Metropolis dynamics of a binary source with two bits of memory

A doubly infinite stationary sequence of bits continues with a 1 after 00, 01, 10 and 11 with probabilities 3/4, 2/3, 3/4 and 1/3. Each site flips at the rate min(1, new probability/old probability). Bound the generator's gap Δ in equilibrium.

All bounds are rounded outwards (lower ones down, upper ones up), and the certificate's g − Σa is rounded down. The percentage width comes from the printed bounds, as does the percentage after “at least”, which is rounded down.

Minus the generator is H = Σhᵢ, where hᵢ flips site i (the dot), and is a projector times the sum g of its two rates:
context | 0 → 1 | 1 → 0 | g
00·00 00·01 10·00 10·01 | 1 | 1/4 | 5/4
00·10 01·00 01·01 10·10 | 1 | 3/16 | 19/16
00·11 10·11 11·00 11·01 | 1 | 3/4 | 7/4
01·10 | 1 | 9/16 | 25/16
01·11 11·10 | 4/9 | 1 | 13/9
11·11 | 1/9 | 1 | 10/9

Path coupling gives Δ ≥ κ if a one-site difference between two copies always heals faster, by κ, than it spreads. It spreads to a neighbour at the difference of that neighbour's two flip rates. The worst contexts, one for each net rate:
context | healing rate | spreading rates at offsets −2,−1,1,2 | net
0101·1010 | 25/16 | 5/9, 1/2, 1/2, 5/9 | −79/144
0011·1011 | 13/9 | 9/16, 13/16, 1/2, 1/3 | −55/72
0011·1110 | 10/9 | 9/16, 13/16, 1/4, 7/16 | −137/144
0011·1010 | 13/9 | 9/16, 13/16, 1/2, 5/9 | −71/72
0011·1100 | 10/9 | 9/16, 13/16, 13/16, 9/16 | −59/36
So it fails.

On 2 free sites (in parentheses) between fixed ones, the slowest blocks of H are
00(00,01,10,11)00 (and 3 more with this spectrum): [[32,−16,−16,0], [−4,20,0,−16], [−4,0,20,−16], [0,−3,−3,6]]/16, characteristic polynomial x(4x − 5)(32x² − 116x + 91), eigenvalues 0, (29 − √113)/16, 5/4, (29 + √113)/16
00(00,01,10,11)11 (and 3 more with this spectrum): [[72,−36,−36,0], [−27,63,0,−36], [−9,0,25,−16], [0,−27,−36,63]]/36, characteristic polynomial x(576x³ − 3568x² + 6732x − 3869), eigenvalues 0, 1.12, 1.89, 3.19
01(00,01,10,11)10: [[288,−144,−144,0], [−27,91,0,−64], [−27,0,91,−64], [0,−144,−144,288]]/144, eigenvalues 0, 91/144, 2, 379/144
01(00,01,10,11)11 (and 1 more with this spectrum): [[288,−144,−144,0], [−108,172,0,−64], [−27,0,43,−16], [0,−144,−144,288]]/144, characteristic polynomial x(x − 2)(5184x² − 18108x + 9589), eigenvalues 0, 0.651, 2, 2.84
11(00,01,10,11)11: [[72,−36,−36,0], [−27,31,0,−4], [−27,0,31,−4], [0,−36,−36,72]]/36, eigenvalues 0, 31/36, 2, 103/36

On 3 free sites, the slowest blocks of H are
00(000,001,010,011,100,101,110,111)10 (and 3 more with this spectrum): [[432,−144,−144,0,−144,0,0,0], [−27,315,0,−144,0,−144,0,0], [−36,0,324,−144,0,0,−144,0], [0,−108,−81,333,0,0,0,−144], [−36,0,0,0,324,−144,−144,0], [0,−36,0,0,−27,127,0,−64], [0,0,−27,0,−27,0,118,−64], [0,0,0,−108,0,−144,−144,396]]/144, eigenvalues 0, 0.702, 1.21, 2.00, 2.36, …
01(000,001,010,011,100,101,110,111)10: [[432,−144,−144,0,−144,0,0,0], [−27,315,0,−144,0,−144,0,0], [−36,0,324,−144,0,0,−144,0], [0,−108,−81,253,0,0,0,−64], [−27,0,0,0,315,−144,−144,0], [0,−27,0,0,−27,70,0,−16], [0,0,−81,0,−108,0,253,−64], [0,0,0,−144,0,−144,−144,432]]/144, eigenvalues 0, 0.636, 1.08, 2.23, 2.42, …

A short certificate, checked exactly, is M = 0.5{h₁,h₂} + 0.5{h₂,h₃} + {h₁,h₃} + ΣᵢΣ_P aᵢ(P) g(P) Pᵢ ≥ 0, where h = Σg(P) P, with one projector P for each context:
context | g | a₁, a₂, a₃ | g − Σa
00·00 | 5/4 | 0.25, 0.4, 0.28 | 0.32
00·01 | 5/4 | −0.3, 1.2, 0.03 | 0.32
00·10 | 19/16 | 0.4, −0.1, 0.56 | 0.3275
00·11 | 7/4 | 0.6, 0, 0.83 | 0.32
01·00 | 19/16 | 0.6, −0.1, 0.36 | 0.3275
01·01 | 19/16 | 0.2, 0.4, 0.26 | 0.3275
01·10 | 25/16 | 0.55, 0.15, 0.54 | 0.3225
01·11 | 13/9 | 0.7, 0.3, 0.12 | 0.324
10·00 | 5/4 | 0, 1.2, −0.27 | 0.32
10·01 | 5/4 | 0.5, 0, 0.43 | 0.32
10·10 | 19/16 | 0.27, 0.4, 0.19 | 0.3275
10·11 | 7/4 | 0.45, 0.4, 0.58 | 0.32
11·00 | 7/4 | 0.8, 0.05, 0.58 | 0.32
11·01 | 7/4 | 0.53, 0.44, 0.46 | 0.32
11·10 | 13/9 | 0.15, 0.3, 0.67 | 0.324
11·11 | 10/9 | 0.22, 0.35, 0.22 | 0.321
The anticommutators have total weight 1 at each distance up to 2, as in H², and farther terms commute and have products ≥ 0. So the translates of M add up to at most H² − 0.32H, and Δ ≥ 0.32.

The transfer matrix on 00, 01, 10, 11 is [[3,9,0,0], [0,0,4,8], [3,9,0,0], [0,0,8,4]]/12. From x(x − 1)(12x² + 5x + 3) = 0 its top eigenvalue is 1, with left vector (1, 3, 3, 3) and right (1, 1, 1, 1). So P(000) = 1/40, P(001) = 3/40, P(010) = 1/10, P(011) = 1/5, P(100) = 3/40, P(101) = 9/40, P(110) = 1/5, P(111) = 1/10.

Upper bounds. A test function Σₓe^(ikx)uₓ gives Δ ≤ f/S, its Dirichlet form over its variance, per site. Below, [w] is 1 where the string w occurs and 0 elsewhere. For u = [0] at k = 2π/3, f sums probability × rate × |change|² over one direction of each move that contributes: 0(1→0)0 1/10 × 1/4 × 1; 0(1→0)10 2/15 × 3/16 × 1; 0(1→0)11 1/15 × 3/4 × 1; 01(1→0)0 2/15 × 3/16 × 1; 01(1→0)10 2/45 × 9/16 × 1; 01(1→0)11 1/45 × 1 × 1; 11(1→0)0 1/15 × 3/4 × 1; 11(1→0)1 1/30 × 1 × 1. S is the Fourier sum of the covariances at all distances. The best few distinct bounds from each length of string, with k the best multiple of π/2 or π/3 for each u:
u | mean | covariance at distance 0, 1, … | k | S | f | Δ ≤
[0] | 2/5 | 6/25, −3/50, −7/200 | 2π/3 | 138/335 | 23/90 | 67/108
[01] | 3/10 | 21/100, −9/100, −3/200 | 2π/3 | 132/335 | 119/360 | 0.839
[11] | 3/10 | 21/100, 1/100, −17/300 | 2π/3 | 102/335 | 83/360 | 0.758
[011] | 1/5 | 4/25, −1/25, −1/25 | 2π/3 | 103/335 | 109/360 | 0.985
[101] | 9/40 | 279/1600, −81/1600, 9/1600 | 2π/3 | 1557/5360 | 1247/5760 | 0.746
[0110] | 2/15 | 26/225, −4/225, −4/225, 2/75 | 2π/3 | 674/3015 | 277/1620 | 0.765
Optimizing u on 3, 4, 5, 7, 9 sites (4, 8, 16, 64, 256 parameters, 0.4 s) gives Δ ≤ 0.559, 0.548, 0.5449, 0.5440, 0.5439 at k = 31π/48.

Lower bounds. Let εₘ be the least nonzero level of m consecutive terms with the worst fixed boundary. Terms more than 2 apart commute, so their products are ≥ 0, and ‖h‖ ≤ 7/4. Squaring the block and adding its translates, as Knabe did, then gives Δ ≥ (mεₘ − 2² × 7/4)/(m − 2), which no length below makes positive. More flexibly, a semidefinite program makes Σᵢⱼhᵢhⱼ/(m − |i − j|) − γΣhᵢ/m + Y⊗1 − 1⊗Y ≥ 0 on the block, where Y acts on the excited states of m − 1 terms, within each class of strings that they connect. Over all translates Y cancels and only distant products are missing, so H² ≥ γH and Δ ≥ γ.
m | largest matrix | εₘ ≥ | that boundary | unknowns in Y | γ | seconds
3 | 8 | 0.6356 | 01…10 | 96 | 0.443 | 0.05
4 | 16 | 0.6275 | 00…10 | 448 | 0.503 | 0.1
5 | 32 | 0.5775 | 01…11 | 1920 | 0.526 | 2
6 | 64 | 0.5757 | 01…10 | 7936 | 0.5364 | 67
7 | 128 | 0.5786 | 00…10 | – | not run | 0.1
8 | 256 | 0.5601 | 01…10 | – | not run | 0.5

What mattered at m = 5. Each version of that inequality is limited by a worst block state (uncertified), whose products at distance 0, 1, … add up to about the best γ, in units of its energy. With Y = 0 it has 20, 27, 7, 27, 20% (100% in all before rounding) of its energy on successive terms, whereas Y forces equal shares.
version | % of its energy in the leading contexts | products by distance | γ
Y = 0 | 01·11: 18, 11·10: 18, 01·01: 13, 10·10: 13, the rest: 38 | 1.411, −0.772, −0.358, 0.014, 0.002 | 0.296
no products beyond distance 2 | 11·11: 14, 01·01: 14, 10·10: 14, 10·11: 13, the rest: 45 | 1.408, −0.608, −0.333 | 0.467
full | 10·11: 14, 11·01: 14, 01·01: 12, 10·10: 12, the rest: 48 | 1.438, −0.577, −0.362, 0.020, 0.007 | 0.526

So 0.5364 ≤ Δ ≤ 0.5439, a width of 1.4% of the upper bound. The level ε₈ exceeds Δ by at least 2.9%.